# A lower bound for every wave function made of electron pairs in fixed orbitals: 8 electrons in 7 orbitals of the methanethiolate ion

The methanethiolate ion (CH₃S⁻, SMILES C[S-]). Bond lengths in Å: C–S 1.80; C–H3, C–H4 1.10. We keep 8 electrons in 7 delocalized RHF/6-31G* orbitals, named by their main parts, and freeze the other 18. Filled in the mean field: 1 = σ(C–H3) + σ(C–H4) + σ(C–S), 2 = σ(C–H3) − σ(C–H4), 3 = σ(C–H3) + σ(C–H4) − σ(C–S), 4 = p(S). Empty: 5 = σ*(C–S), 6 = σ*(C–H3) + σ*(C–H4), 7 = σ*(C–H3) − σ*(C–H4). Only h_pp and the Coulomb and exchange integrals are kept, as no others matter below.

H = Σ h_pq E_pq + ½ Σ (pq|rs) (E_pq E_rs − δ_qr E_ps), where E_pq = a†_p↑ a_q↑ + a†_p↓ a_q↓. It is defined by these rounded integrals, in units of 10 millihartree, with h_pq = h_qp and (pq|rs) = (qp|rs) = (rs|pq). Any others are zero.
h11 = −345, h22 = −300, h33 = −309, h44 = −212, h55 = −244, h66 = −230, h77 = −233
(11|11) = 55, (11|22) = 50, (11|33) = 47, (11|44) = 27, (11|55) = 43, (11|66) = 51, (11|77) = 50, (22|22) = 52, (22|33) = 42, (22|44) = 23, (22|55) = 36, (22|66) = 50, (22|77) = 51, (33|33) = 49, (33|44) = 32, (33|55) = 46, (33|66) = 42, (33|77) = 44, (44|44) = 44, (44|55) = 37, (44|66) = 22, (44|77) = 24, (55|55) = 49, (55|66) = 36, (55|77) = 39, (66|66) = 55, (66|77) = 51, (77|77) = 55
(12|12) = 12, (13|13) = 10, (14|14) = 1, (15|15) = 6, (16|16) = 8, (17|17) = 5, (23|23) = 4, (25|25) = 1, (26|26) = 7, (27|27) = 11, (34|34) = 2, (35|35) = 9, (36|36) = 5, (37|37) = 3, (45|45) = 2, (56|56) = 2, (57|57) = 3, (67|67) = 9

Proved bounds are rounded outwards, the gaps between them come from the printed numbers, and a number after “at most” is rounded up. Means, estimates and other approximate numbers below are rounded one at a time, so a list of them can miss its exact total in the last digit, and one that shows as zero may just be small.

Let E be the lowest energy of 8 electrons among states in which each of these orbitals is either empty or doubly occupied (seniority zero). They include perfect pairing, the antisymmetrized geminal power and pair coupled cluster in these orbitals, so a lower bound on E limits the expectation value of H in any of those wave functions.

## Pairs as hard-core bosons

Let b_p = a_p↓ a_p↑ and N_p = b_p†b_p, which is 0 or 1. The b of different orbitals commute, and b_p b_p† = 1 − N_p. On these states
H = Σ_p (2 h_pp + (pp|pp)) N_p + Σ_{p<q} (4 (pp|qq) − 2 K_pq) N_p N_q + Σ_{p<q} K_pq (b_p†b_q + b_q†b_p),
with K_pq = (pq|pq). Count departures from the mean-field state Φ by x_i = 1 − N_i for its filled orbitals and x_a = N_a for its empty ones. Then the first two sums are
D = −1306 + 185 x1 + 120 x2 + 117 x3 + 58 x4 + 173 x5 + 215 x6 + 227 x7 + 176 x1x2 + 168 x1x3 + 106 x1x4 − 160 x1x5 − 188 x1x6 − 190 x1x7 + 160 x2x3 + 92 x2x4 − 142 x2x5 − 186 x2x6 − 182 x2x7 + 124 x3x4 − 166 x3x5 − 158 x3x6 − 170 x3x7 − 144 x4x5 − 88 x4x6 − 96 x4x7 + 140 x5x6 + 150 x5x7 + 186 x6x7

## A trial state

Moving a pair from i to a raises D by some Δ. If that were the only excitation, it would have the amplitude −t, with t = K/(Δ/2 + √(Δ²/4 + K²)), and would lower the energy by K t. These are the main ones.

| i → a | K | Δ | t | K t |
| --- | --- | --- | --- | --- |
| 1 → 5 | 6 | 198 | 0.030 | 0.18 |
| 1 → 6 | 8 | 212 | 0.038 | 0.30 |
| 1 → 7 | 5 | 222 | 0.0225 | 0.11 |
| 2 → 5 | 1 | 151 | 0.007 | 0.01 |
| 2 → 6 | 7 | 149 | 0.047 | 0.33 |
| 2 → 7 | 11 | 165 | 0.066 | 0.73 |
| 3 → 5 | 9 | 124 | 0.072 | 0.65 |
| 3 → 6 | 5 | 174 | 0.0287 | 0.14 |
| 3 → 7 | 3 | 174 | 0.017 | 0.05 |
| 4 → 5 | 2 | 87 | 0.023 | 0.05 |

Tuning the amplitudes numerically for the lowest energy gives
ψ = exp(−0.03 b5†b1 − 0.03 b6†b1 − 0.02 b7†b1 − 0.04 b6†b2 − 0.06 b7†b2 − 0.07 b5†b3 − 0.02 b6†b3 − 0.01 b7†b3 − 0.02 b5†b4) Φ.
Summing exactly over its 29 configurations gives ⟨x⟩ ≈ (0.002, 0.005, 0.005, 0.000, 0.006, 0.003, 0.004). D has the mean −1303.99 and the hops −4.29, both rounded up, so E ≤ −1308.28.

## A nearly linear bound on D

The squares will need a positive multiple of each x, so first get rid of most of D's products. They are large, but they are nearly those of the square of the total charge. With y_i = −x_i and y_a = x_a, the sum Σ y is zero, so we may subtract (Σ λ_p y_p)(Σ y). That takes λ_p + λ_q from the coefficient of each y_p y_q, and λ_p from that of x_p, as x² = x. If every y_p y_q had the same coefficient, taking each λ to be half of it would remove them all. In general we tune the λ numerically for the best final bound, together with the bounds on the products that remain. That tuning allows the square of any combination of the b, or of the b†, and not only the simpler squares in the next section. Tuning the λ, with general squares and nothing rounded, reaches a lower bound of about −1308.42 (computed, not proved). With
λ = (94, 86, 74, 6, 56, 84, 96),
D = −1306 + 91 x1 + 34 x2 + 43 x3 + 52 x4 + 117 x5 + 131 x6 + 131 x7 − 4 x1x2 + 6 x1x4 − 10 x1x5 − 10 x1x6 − 16 x2x6 + 44 x3x4 − 36 x3x5 − 82 x4x5 + 2 x4x6 + 6 x4x7 − 2 x5x7 + 6 x6x7
Drop the positive products. Bound each negative one by its own x, using x_p (1 − x_q) ≥ 0:
−4 x1x2 ≥ −4 x1, −10 x1x5 ≥ −10 x1, −10 x1x6 ≥ −10 x1, −16 x2x6 ≥ −16 x6, −36 x3x5 ≥ −36 x3, −82 x4x5 ≥ −82 x4, −2 x5x7 ≥ −2 x7
That leaves
D ≥ −1306 + 67 x1 + 34 x2 + 7 x3 − 30 x4 + 117 x5 + 115 x6 + 129 x7

## Squares that vanish to first order

To first order in its amplitudes, a state like ψ is annihilated by B_i = b_i† + Σ_a t_ia b_a† and by B_a = b_a + Σ_i t_ia b_i. Subtract Σ z_p B_p†B_p from H. That removes the hop between i and a exactly if t_ia = K_ia/(z_i + z_a). The squares of the B also contain z_p x_p + r_p (1 − x_p), where r_p = Σ_q z_q t_pq², which we round up, and the r are what lowers the bound. A hop c between two filled or two empty orbitals becomes a square when |c| (x_p + x_q) is added, so that is taken from the x too. The z should be as large as all this allows. Subtracting μ Σ y trades the filled orbitals' coefficients against the empty ones'. The numerically tuned value μ = 69 leaves room for
z = (113.7, 87.8, 61, 36.1, 44.4, 36.9, 49.6)
B1 = b1† + (6/158.1) b5† + (8/150.6) b6† + (5/163.3) b7†
B2 = b2† + (1/132.2) b5† + (7/124.7) b6† + (11/137.4) b7†
B3 = b3† + (9/105.4) b5† + (5/97.9) b6† + (3/110.6) b7†
B4 = b4† + (2/80.5) b5†
B5 = b5 + (6/158.1) b1 + (1/132.2) b2 + (9/105.4) b3 + (2/80.5) b4
B6 = b6 + (8/150.6) b1 + (7/124.7) b2 + (5/97.9) b3
B7 = b7 + (5/163.3) b1 + (11/137.4) b2 + (3/110.6) b3

The squares' cross terms also change the hops between two filled or two empty orbitals, to c = K_pq − Σ_s z_s t_ps t_qs. The table below adds up their unrounded sizes for each orbital, and rounds up. The c are about
11.76 for 1–2, 9.71 for 1–3, 0.96 for 1–4, 3.76 for 2–3, −0.01 for 2–4, 1.91 for 3–4, 1.47 for 5–6, 2.67 for 5–7, 8.34 for 6–7

| orbital | coefficient of x, with μ | z | r | sizes of its leftover hops | what is left |
| --- | --- | --- | --- | --- | --- |
| 1 | 136 | 113.7 | 0.215 | 22.43 | 0.085 |
| 2 | 103 | 87.8 | 0.437 | 15.53 | 0.107 |
| 3 | 76 | 61 | 0.457 | 15.38 | 0.077 |
| 4 | 39 | 36.1 | 0.028 | 2.88 | 0.048 |
| 5 | 48 | 44.4 | 0.636 | 4.15 | 0.086 |
| 6 | 46 | 36.9 | 0.757 | 9.81 | 0.047 |
| 7 | 60 | 49.6 | 0.715 | 11.01 | 0.105 |

No leftover is negative. Hence E ≥ −1306 − 0.215 − 0.437 − 0.457 − 0.028 − 0.636 − 0.757 − 0.715 = −1309.245.

The lower bound is at most 0.97 below the upper bound. Evaluating each nonnegative part in ψ shows where that slack lies.

| part | slack |
| --- | --- |
| the squares for the filled orbitals | 0.24 |
| the squares for the empty orbitals | 0.13 |
| the squares for the leftover hops | 0.51 |
| the products that were dropped or bounded | 0.08 |
| the leftover terms in x, and rounding | 0.01 |

## Putting the other hops to work

A hop K between two filled or two empty orbitals was paid for by the plain square of b_p + b_q or its adjoint, which doesn't vanish on ψ. Use the square of B_p + B_q instead. It pays for part of the main hops as well, and should win back up to about K Σ_s (t_ps + t_qs)².

| hop | K | estimated gain |
| --- | --- | --- |
| 1–2 | 12 | 0.32 |
| 1–3 | 10 | 0.29 |
| 1–4 | 1 | 0.01 |
| 2–3 | 4 | 0.13 |
| 3–4 | 2 | 0.03 |
| 5–6 | 2 | 0.06 |
| 5–7 | 3 | 0.08 |
| 6–7 | 9 | 0.29 |

Do this for 1–2, 1–3, 2–3, 3–4, 5–6, 5–7 and 6–7, and skip any hop whose estimate is under 5% of the largest. So subtract Σ Z_pq B_p†B_q, where the matrix Z has z on its diagonal and these K off it, and is positive definite. The amplitudes must now solve Σ_j Z_ij t_ja + Σ_b t_ib Z_ba = K_ia, and r_p = Σ t_pq Z_qs t_sp. With μ = 73, take
z = (138.7, 106.9, 79.8, 41.9, 43.8, 41.6, 55.8)
B1 = b1† + 0.0283 b5† + 0.0386 b6† + 0.0188 b7†
B2 = b2† + 0.0008 b5† + 0.0392 b6† + 0.0637 b7†
B3 = b3† + 0.0692 b5† + 0.0345 b6† + 0.0151 b7†
B4 = b4† + 0.0218 b5† − 0.0013 b6† − 0.0009 b7†
B5 = b5 + 0.0283 b1 + 0.0008 b2 + 0.0692 b3 + 0.0218 b4
B6 = b6 + 0.0386 b1 + 0.0392 b2 + 0.0345 b3 − 0.0013 b4
B7 = b7 + 0.0188 b1 + 0.0637 b2 + 0.0151 b3 − 0.0009 b4

The squares' cross terms also change the hops between two filled or two empty orbitals, to c = K_pq − Z_pq − Σ t_ps Z_su t_uq. The table below adds up their unrounded sizes for each orbital, and rounds up. The c are about
−0.17 for 1–2, −0.18 for 1–3, 0.97 for 1–4, −0.16 for 2–3, 0.00 for 2–4, −0.07 for 3–4, −0.41 for 5–6, −0.22 for 5–7, −0.47 for 6–7

| orbital | coefficient of x, with μ | z | r | sizes of its leftover hops | what is left |
| --- | --- | --- | --- | --- | --- |
| 1 | 140 | 138.7 | 0.138 | 1.33 | 0.108 |
| 2 | 107 | 106.9 | 0.336 | 0.33 | 0.106 |
| 3 | 80 | 79.8 | 0.298 | 0.41 | 0.088 |
| 4 | 43 | 41.9 | 0.021 | 1.04 | 0.081 |
| 5 | 44 | 43.8 | 0.56 | 0.63 | 0.13 |
| 6 | 42 | 41.6 | 0.54 | 0.88 | 0.06 |
| 7 | 56 | 55.8 | 0.544 | 0.7 | 0.044 |

No leftover is negative. Rounding the amplitudes leaves hops between filled and empty orbitals whose sizes add up to at most 0.042. Hence E ≥ −1306 − 0.138 − 0.336 − 0.298 − 0.021 − 0.56 − 0.54 − 0.544 − 0.042 = −1308.479.

The lower bound is at most 0.20 below the upper bound. Evaluating each nonnegative part in ψ shows where that slack lies.

| part | slack |
| --- | --- |
| the squares for the filled orbitals | 0.04 |
| the squares for the empty orbitals | 0.02 |
| the squares for the leftover hops | 0.01 |
| the products that were dropped or bounded | 0.08 |
| the leftover terms in x, and rounding | 0.05 |

## Testing a natural-orbital functional

Piris's functional PNOF7 prescribes the means of x_p x_q and b_p†b_q directly, without a wave function. Pair the orbitals as 2–7 and 3–5, and let φ_p = √(⟨x_p⟩(1 − ⟨x_p⟩)). The two orbitals of a pair are excited together, with ⟨b_i†b_a⟩ = −φ_i. Orbitals of different pairs are excited independently, and yet have ⟨b_p†b_q⟩ = −φ_p φ_q. With ⟨x⟩ = 0.005 and 0.006 for the pairs, which is near its minimum, and 0 for any other orbital, its energy is about −1307.49. That is above the proved bound, so this test doesn't rule these means out. We paired only orbitals whose t in the first table is over 0.05, and more pairs could lower that energy.

## Result

So, rounding outwards, −1308.48 ≤ E ≤ −1308.28 is proved for this Hamiltonian. The window is 0.20 wide (about 2.0 millihartree), against the 2.28 by which the upper bound lies below the mean-field determinant. Diagonalizing in floating point gives E ≈ −1308.30, which isn't part of the proof.

# The same method for 10 electrons in 9 orbitals of vinyl chloride

Vinyl chloride (C₂H₃Cl, SMILES C=CCl, with its heavy atoms numbered from the left). Bond lengths in Å: C1–C2 1.32; C1–H4, C2–H6 1.08. We keep 10 electrons in 9 localized RHF/cc-pVDZ orbitals, and freeze the other 22. Filled in the mean field: 1 = σ(C1–C2), 2 = σ(C2–H6), 3 = σ(C1–H4), 4 = p(Cl), 5 = π(C1–C2). Empty: 6 = π*(C1–C2), 7 = σ*(C2–H6), 8 = σ*(C1–H4), 9 = σ*(C1–C2). Only h_pp and the Coulomb and exchange integrals are kept, as no others matter below.

H = Σ h_pq E_pq + ½ Σ (pq|rs) (E_pq E_rs − δ_qr E_ps), where E_pq = a†_p↑ a_q↑ + a†_p↓ a_q↓. It is defined by these rounded integrals, in units of 10 millihartree, with h_pq = h_qp and (pq|rs) = (qp|rs) = (rs|pq). Any others are zero.
h11 = −478, h22 = −397, h33 = −376, h44 = −274, h55 = −378, h66 = −358, h77 = −304, h88 = −286, h99 = −346
(11|11) = 77, (11|22) = 41, (11|33) = 41, (11|44) = 24, (11|55) = 53, (11|66) = 52, (11|77) = 42, (11|88) = 42, (11|99) = 69, (22|22) = 71, (22|33) = 25, (22|44) = 24, (22|55) = 38, (22|66) = 40, (22|77) = 65, (22|88) = 24, (22|99) = 42, (33|33) = 70, (33|44) = 16, (33|55) = 37, (33|66) = 40, (33|77) = 25, (33|88) = 64, (33|99) = 43, (44|44) = 52, (44|55) = 23, (44|66) = 25, (44|77) = 24, (44|88) = 16, (44|99) = 24, (55|55) = 46, (55|66) = 46, (55|77) = 37, (55|88) = 37, (55|99) = 50, (66|66) = 50, (66|77) = 39, (66|88) = 39, (66|99) = 52, (77|77) = 64, (77|88) = 24, (77|99) = 43, (88|88) = 64, (88|99) = 44, (99|99) = 67
(12|12) = 1, (13|13) = 2, (15|15) = 7, (16|16) = 2, (17|17) = 2, (18|18) = 2, (19|19) = 14, (25|25) = 2, (26|26) = 3, (27|27) = 15, (29|29) = 2, (35|35) = 2, (36|36) = 2, (38|38) = 15, (39|39) = 2, (46|46) = 1, (56|56) = 13, (57|57) = 1, (58|58) = 1, (59|59) = 3, (67|67) = 2, (68|68) = 2, (69|69) = 4, (79|79) = 2, (89|89) = 2

Let E be the lowest energy of 10 electrons among states in which each of these orbitals is either empty or doubly occupied (seniority zero).

## Pairs as hard-core bosons

On these states
H = Σ_p (2 h_pp + (pp|pp)) N_p + Σ_{p<q} (4 (pp|qq) − 2 K_pq) N_p N_q + Σ_{p<q} K_pq (b_p†b_q + b_q†b_p),
with K_pq = (pq|pq). Count departures from the mean-field state Φ by x_i = 1 − N_i for its filled orbitals and x_a = N_a for its empty ones. Then the first two sums are
D = −2230 + 263 x1 + 217 x2 + 214 x3 + 148 x4 + 128 x5 + 104 x6 + 192 x7 + 188 x8 + 245 x9 + 162 x1x2 + 160 x1x3 + 96 x1x4 + 198 x1x5 − 204 x1x6 − 164 x1x7 − 164 x1x8 − 248 x1x9 + 100 x2x3 + 96 x2x4 + 148 x2x5 − 154 x2x6 − 230 x2x7 − 96 x2x8 − 164 x2x9 + 64 x3x4 + 144 x3x5 − 156 x3x6 − 100 x3x7 − 226 x3x8 − 168 x3x9 + 92 x4x5 − 98 x4x6 − 96 x4x7 − 64 x4x8 − 96 x4x9 − 158 x5x6 − 146 x5x7 − 146 x5x8 − 194 x5x9 + 152 x6x7 + 152 x6x8 + 200 x6x9 + 96 x7x8 + 168 x7x9 + 172 x8x9

## A trial state

Of the 15 excitations with a nonzero K, we keep only the ten with the largest t.

| i → a | K | Δ | t | K t |
| --- | --- | --- | --- | --- |
| 1 → 6 | 2 | 163 | 0.012 | 0.02 |
| 1 → 7 | 2 | 291 | 0.007 | 0.01 |
| 1 → 8 | 2 | 287 | 0.007 | 0.01 |
| 1 → 9 | 14 | 260 | 0.0537 | 0.75 |
| 2 → 6 | 3 | 167 | 0.018 | 0.05 |
| 2 → 7 | 15 | 179 | 0.083 | 1.25 |
| 3 → 6 | 2 | 162 | 0.012 | 0.02 |
| 3 → 8 | 15 | 176 | 0.0846 | 1.27 |
| 5 → 6 | 13 | 74 | 0.171 | 2.22 |
| 5 → 9 | 3 | 179 | 0.017 | 0.05 |

Tuning the amplitudes numerically for the lowest energy gives
ψ = exp(−0.01 b7†b1 − 0.01 b8†b1 − 0.05 b9†b1 − 0.01 b6†b2 − 0.08 b7†b2 − 0.01 b6†b3 − 0.08 b8†b3 − 0.17 b6†b5 − 0.01 b9†b5) Φ.
Summing exactly over its 51 configurations gives ⟨x⟩ ≈ (0.003, 0.006, 0.006, 0.000, 0.028, 0.028, 0.006, 0.006, 0.003). D has the mean −2224.91 and the hops −10.64, both rounded up, so E ≤ −2235.55.

## A nearly linear bound on D

With y_i = −x_i and y_a = x_a, the sum Σ y is zero, so we may subtract (Σ λ_p y_p)(Σ y). Tuning the λ, with general squares and nothing rounded, reaches a lower bound of about −2235.89 (computed, not proved). With
λ = (111, 51, 49, −3, 95, 101, 51, 51, 117),
D = −2230 + 152 x1 + 166 x2 + 165 x3 + 151 x4 + 33 x5 + 3 x6 + 141 x7 + 137 x8 + 128 x9 − 12 x1x4 − 8 x1x5 + 8 x1x6 − 2 x1x7 − 2 x1x8 − 20 x1x9 + 48 x2x4 + 2 x2x5 − 2 x2x6 − 128 x2x7 + 6 x2x8 + 4 x2x9 + 18 x3x4 − 6 x3x6 − 126 x3x8 − 2 x3x9 − 48 x4x7 − 16 x4x8 + 18 x4x9 + 38 x5x6 + 18 x5x9 − 18 x6x9 − 6 x7x8 + 4 x8x9
Keep each positive product k_ia x_i x_a whose filled and empty orbitals are joined by a hop, and drop the other positive products. Bound each negative one by its own x, using x_p (1 − x_q) ≥ 0:
−12 x1x4 ≥ −12 x4, −8 x1x5 ≥ −8 x1, −2 x1x7 ≥ −2 x1, −2 x1x8 ≥ −2 x1, −20 x1x9 ≥ −4 x1 − 16 x9, −2 x2x6 ≥ −2 x2, −128 x2x7 ≥ −128 x7, −6 x3x6 ≥ −6 x3, −126 x3x8 ≥ −126 x8, −2 x3x9 ≥ −2 x9, −48 x4x7 ≥ −48 x4, −16 x4x8 ≥ −16 x4, −18 x6x9 ≥ −18 x9, −6 x7x8 ≥ −6 x7
That leaves
D ≥ −2230 + 136 x1 + 164 x2 + 159 x3 + 75 x4 + 33 x5 + 3 x6 + 7 x7 + 11 x8 + 92 x9 + 8 x1x6 + 4 x2x9 + 38 x5x6 + 18 x5x9

## Squares that vanish to first order

Subtract Σ z_p B_p†B_p from H. Subtract the square of b_i†b_a + t_ia too, with the weight k_ia, which uses up a kept product and costs k_ia t_ia². That removes the hop between i and a exactly if t_ia = K_ia/(z_i + z_a + k_ia). The numerically tuned value μ = −13 leaves room for
z = (113.7, 148.2, 142.3, 61.9, 9.9, 9.4, 17.7, 21.6, 98.1)
B1 = b1† + (2/131.1) b6† + (2/131.4) b7† + (2/135.3) b8† + (14/211.8) b9†
B2 = b2† + (3/157.6) b6† + (15/165.9) b7† + (2/250.3) b9†
B3 = b3† + (2/151.7) b6† + (15/163.9) b8† + (2/240.4) b9†
B4 = b4† + (1/71.3) b6†
B5 = b5† + (13/57.3) b6† + (1/27.6) b7† + (1/31.5) b8† + (3/126) b9†
B6 = b6 + (2/131.1) b1 + (3/157.6) b2 + (2/151.7) b3 + (1/71.3) b4 + (13/57.3) b5
B7 = b7 + (2/131.4) b1 + (15/165.9) b2 + (1/27.6) b5
B8 = b8 + (2/135.3) b1 + (15/163.9) b3 + (1/31.5) b5
B9 = b9 + (14/211.8) b1 + (2/250.3) b2 + (2/240.4) b3 + (3/126) b5

The squares' cross terms also change the hops between two filled or two empty orbitals, to c = K_pq − Σ_s z_s t_ps t_qs. The table below adds up their unrounded sizes for each orbital, and rounds up. The c are about
0.92 for 1–2, 1.91 for 1–3, 0.00 for 1–4, 6.79 for 1–5, −0.01 for 2–3, 0.00 for 2–4, 1.88 for 2–5, 0.00 for 3–4, 1.89 for 3–5, −0.03 for 4–5, 1.64 for 6–7, 1.73 for 6–8, 3.79 for 6–9, −0.04 for 7–8, 1.77 for 7–9, 1.77 for 8–9

| orbital | coefficient of x, with μ | z | r | sizes of its leftover hops | what is left |
| --- | --- | --- | --- | --- | --- |
| 1 | 123 | 113.7 | 0.44 | 9.64 | 0.1 |
| 2 | 151 | 148.2 | 0.155 | 2.82 | 0.135 |
| 3 | 146 | 142.3 | 0.19 | 3.82 | 0.07 |
| 4 | 62 | 61.9 | 0.002 | 0.04 | 0.062 |
| 5 | 20 | 9.9 | 0.585 | 10.6 | 0.085 |
| 6 | 16 | 9.4 | 0.627 | 7.17 | 0.057 |
| 7 | 20 | 17.7 | 1.251 | 3.45 | 0.101 |
| 8 | 24 | 21.6 | 1.227 | 3.55 | 0.077 |
| 9 | 105 | 98.1 | 0.522 | 7.34 | 0.082 |

No leftover is negative. The terms k t² add up to at most 1.969. Hence E ≥ −2230 − 0.44 − 0.155 − 0.19 − 0.002 − 0.585 − 0.627 − 1.251 − 1.227 − 0.522 − 1.969 = −2236.968.

The lower bound is at most 1.42 below the upper bound.

| part | slack |
| --- | --- |
| the squares for the filled orbitals | 0.20 |
| the squares for the empty orbitals | 0.14 |
| the squares for the leftover hops | 0.68 |
| the squares of the b_i†b_a + t | 0.18 |
| the products that were dropped or bounded | 0.20 |
| the leftover terms in x, and rounding | 0.01 |
| rounding of the total and of the rows above | 0.01 |

## Putting the other hops to work

A hop K between two filled or two empty orbitals was paid for by the plain square of b_p + b_q or its adjoint, which doesn't vanish on ψ. Use the square of B_p + B_q instead.

| hop | K | estimated gain |
| --- | --- | --- |
| 1–2 | 1 | 0.02 |
| 1–3 | 2 | 0.04 |
| 1–5 | 7 | 0.50 |
| 2–5 | 2 | 0.16 |
| 3–5 | 2 | 0.15 |
| 6–7 | 2 | 0.17 |
| 6–8 | 2 | 0.16 |
| 6–9 | 4 | 0.28 |
| 7–9 | 2 | 0.04 |
| 8–9 | 2 | 0.04 |

Do this for 1–3, 1–5, 2–5, 3–5, 6–7, 6–8, 6–9, 7–9 and 8–9, and skip any hop whose estimate is under 5% of the largest. So subtract Σ Z_pq B_p†B_q, where the matrix Z has z on its diagonal and these K off it, and is positive definite. The amplitudes must now solve Σ_j Z_ij t_ja + Σ_b t_ib Z_ba + k_ia t_ia = K_ia, and r_p = Σ t_pq Z_qs t_sp. With μ = −15, take
z = (120.2, 148.1, 143.9, 59.9, 18.1, 17.9, 22.6, 26.6, 106.8)
B1 = b1† + 0.0033 b6† + 0.0127 b7† + 0.0112 b8† + 0.061 b9†
B2 = b2† + 0.0148 b6† + 0.0875 b7† − 0.0003 b8† + 0.0067 b9†
B3 = b3† + 0.0089 b6† − 0.0004 b7† + 0.0876 b8† + 0.0066 b9†
B4 = b4† + 0.0129 b6† − 0.0003 b7† − 0.0003 b8† − 0.0003 b9†
B5 = b5† + 0.1736 b6† + 0.009 b7† + 0.0084 b8† + 0.0127 b9†
B6 = b6 + 0.0033 b1 + 0.0148 b2 + 0.0089 b3 + 0.0129 b4 + 0.1736 b5
B7 = b7 + 0.0127 b1 + 0.0875 b2 − 0.0004 b3 − 0.0003 b4 + 0.009 b5
B8 = b8 + 0.0112 b1 − 0.0003 b2 + 0.0876 b3 − 0.0003 b4 + 0.0084 b5
B9 = b9 + 0.061 b1 + 0.0067 b2 + 0.0066 b3 − 0.0003 b4 + 0.0127 b5

The squares' cross terms also change the hops between two filled or two empty orbitals, to c = K_pq − Z_pq − Σ t_ps Z_su t_uq. The table below adds up their unrounded sizes for each orbital, and rounds up. The c are about
0.91 for 1–2, −0.08 for 1–3, 0.00 for 1–4, −0.15 for 1–5, −0.01 for 2–3, −0.01 for 2–4, −0.11 for 2–5, 0.00 for 3–4, −0.09 for 3–5, −0.04 for 4–5, −0.27 for 6–7, −0.19 for 6–8, −0.17 for 6–9, −0.02 for 7–8, −0.19 for 7–9, −0.18 for 8–9

| orbital | coefficient of x, with μ | z | r | sizes of its leftover hops | what is left |
| --- | --- | --- | --- | --- | --- |
| 1 | 121 | 120.2 | 0.413 | 1.16 | 0.053 |
| 2 | 149 | 148.1 | 0.191 | 1.05 | 0.041 |
| 3 | 144 | 143.9 | 0.217 | 0.2 | 0.117 |
| 4 | 60 | 59.9 | 0.003 | 0.06 | 0.043 |
| 5 | 18 | 18.1 | 0.591 | 0.4 | 0.091 |
| 6 | 18 | 17.9 | 0.626 | 0.63 | 0.096 |
| 7 | 22 | 22.6 | 1.16 | 0.48 | 0.08 |
| 8 | 26 | 26.6 | 1.129 | 0.39 | 0.139 |
| 9 | 107 | 106.8 | 0.477 | 0.55 | 0.127 |

No leftover is negative. Rounding the amplitudes leaves hops between filled and empty orbitals whose sizes add up to at most 0.092. The terms k t² add up to at most 1.149. Hence E ≥ −2230 − 0.413 − 0.191 − 0.217 − 0.003 − 0.591 − 0.626 − 1.16 − 1.129 − 0.477 − 0.092 − 1.149 = −2236.048.

The lower bound is at most 0.50 below the upper bound.

| part | slack |
| --- | --- |
| the squares for the filled orbitals | 0.07 |
| the squares for the empty orbitals | 0.04 |
| the squares for the leftover hops | 0.05 |
| the squares of the b_i†b_a + t | 0.04 |
| the products that were dropped or bounded | 0.20 |
| the leftover terms in x, and rounding | 0.11 |
| rounding of the total and of the rows above | −0.01 |

## Testing a natural-orbital functional

Piris's functional PNOF7 prescribes the means of x_p x_q and b_p†b_q directly, without a wave function. Pair the orbitals as 1–9, 2–7, 3–8 and 5–6, and let φ_p = √(⟨x_p⟩(1 − ⟨x_p⟩)). With ⟨x⟩ = 0.005, 0.009, 0.009 and 0.039 for the pairs, which is near its minimum, and 0 for any other orbital, its energy is about −2236.48. That is below the bound, so no paired state has these means, and some part of the proof must be negative for them.

| part | value for PNOF7 |
| --- | --- |
| the squares for the filled orbitals | −0.56 |
| the squares for the empty orbitals | −0.43 |
| the squares for the leftover hops | 0.09 |
| the squares of the b_i†b_a + t | 0.07 |
| the products that were dropped or bounded | 0.28 |
| the leftover terms in x, and rounding | 0.11 |
| rounding of the total and of the rows above | 0.01 |

## Result

So, rounding outwards, −2236.05 ≤ E ≤ −2235.55 is proved for this Hamiltonian. The window is 0.50 wide (about 5.0 millihartree), against the 5.55 by which the upper bound lies below the mean-field determinant. Diagonalizing in floating point gives E ≈ −2235.61, which isn't part of the proof.